Frustrating spins 1/2 and 3/2 on a pair of butterflies sharing a wing tip

Sites 1, 2, 5, 6 have spin s = 3/2; sites 3, 4, 7 have spin s = 1/2. H = Σ J Sᵢ·Sⱼ over 10 bonds:
J = 1 on 1–3, 1–4, 2–3, 2–4, 4–5, 5–6, 5–7
J = x on 1–2, 4–6, 6–7
As x rises from 0, bound the first point x* at which the ground state's total spin changes.

Bounds are rounded outwards (lower ones down, upper ones up), and the intercepts and slopes of the states' lines are rounded up. Percentages come from the printed bounds.

Write H = A + xB. For x ≤ 0, Lieb–Mattis applies to the sublattices {1,2,5} and {3,4,6,7}, of spins 3×3/2 = 9/2 and 3×1/2 + 3/2 = 3, so S = 3/2. Let E be the lowest energy with S = 3/2, and F that of the other 7 sectors. Certified diagonalization (<0.1 s) gives, at x = 0:
S | multiplets | energy ≥ | slope ⟨B⟩ ≤
1/2 | 46 | −8.013 | 0.671
3/2 | 74 | −8.989 | 3.653
5/2 | 78 | −8.667 | 3.315
7/2 | 62 | −7.511 | 3.215
9/2 | 38 | −5.298 | 3.118
The 3 sectors left out have energy ≥ −2.095.

Split B into solvable pieces, with S(…) summing spins:
  S₆·S(4,7) ≥ −1×(3/2 + 1) = −2.5
  S₁·S₂ ≥ −(3/2)×(3/2 + 1) = −3.75
So B ≥ −2.5 − 3.75 = −6.25. By Weyl, F ≥ −8.667 − 6.25x while E's state at x = 0 gives E ≤ −8.988 + 3.653x, so x* ≥ 0.321/9.903 ≥ 0.0324.

E and F are concave, so they lie above their chords and below their states' lines ⟨A⟩ + x⟨B⟩. The spin holds while one of E's lines is under F's chords, and has changed once one of F's lines is under E's chords. A coarse scan first finds the spin changed at x = 0.5, so start there.
x = 0.5: E ≥ −7.604 with line −7.646 + 0.085x, and F ≥ −7.691 (S = 1/2) with line −7.993 + 0.607x.
  −8.988 + 3.653x minus F's chord is −0.321 at 0 and 0.5295 at 0.5, so x* ≥ 0.5×0.321/0.8505 ≥ 0.18.
  −7.993 + 0.607x minus E's chord is 0.996 at 0 and −0.0855 at 0.5, so x* ≤ 0.5×0.996/1.0815 ≤ 0.47.
x = 0.3: E ≥ −7.898 with line −8.983 + 3.62x, and F ≥ −7.816 (S = 1/2) with line −8.007 + 0.641x.
  [0, 0.3] is safe: at worst, at 0.3, −7.897 < −7.816.
  −8.983 + 3.62x minus F's chord is −0.081 at 0.3 and 0.518 at 0.5, so x* ≥ 0.3 + 0.2×0.081/0.599 ≥ 0.327.
  −8.007 + 0.641x minus E's chord is 0.0833 at 0.3 and −0.0825 at 0.5, so x* ≤ 0.3 + 0.2×0.0833/0.1658 ≤ 0.401.
x = 0.35: E ≥ −7.717 with line −8.981 + 3.613x, and F ≥ −7.784 (S = 1/2) with line −8.004 + 0.634x.
  −8.981 + 3.613x minus F's chord is −0.0811 at 0.3 and 0.06755 at 0.35, so x* ≥ 0.3 + 0.05×0.0811/0.14865 ≥ 0.3272.
  −8.007 + 0.641x minus E's chord is 0.0833 at 0.3 and −0.06565 at 0.35, so x* ≤ 0.3 + 0.05×0.0833/0.14895 ≤ 0.3280.

So 0.3272 ≤ x* ≤ 0.3280. The width is 0.24% of the lower end, and Weyl's bound reached 9.9% of that end. To first order in x, S = 1/2 would cross at (−8.013 + 8.989)/(3.653 − 0.671) ≈ 0.327. Classical spins start to cant near 0.333. Further diagonalization finds a ground state with S = 1/2 at x = 0.329, 0.5, 1 and 1.5; S = 1/2 or 3/2 (tied to rounding) at x = 2, 3, 5 and 10.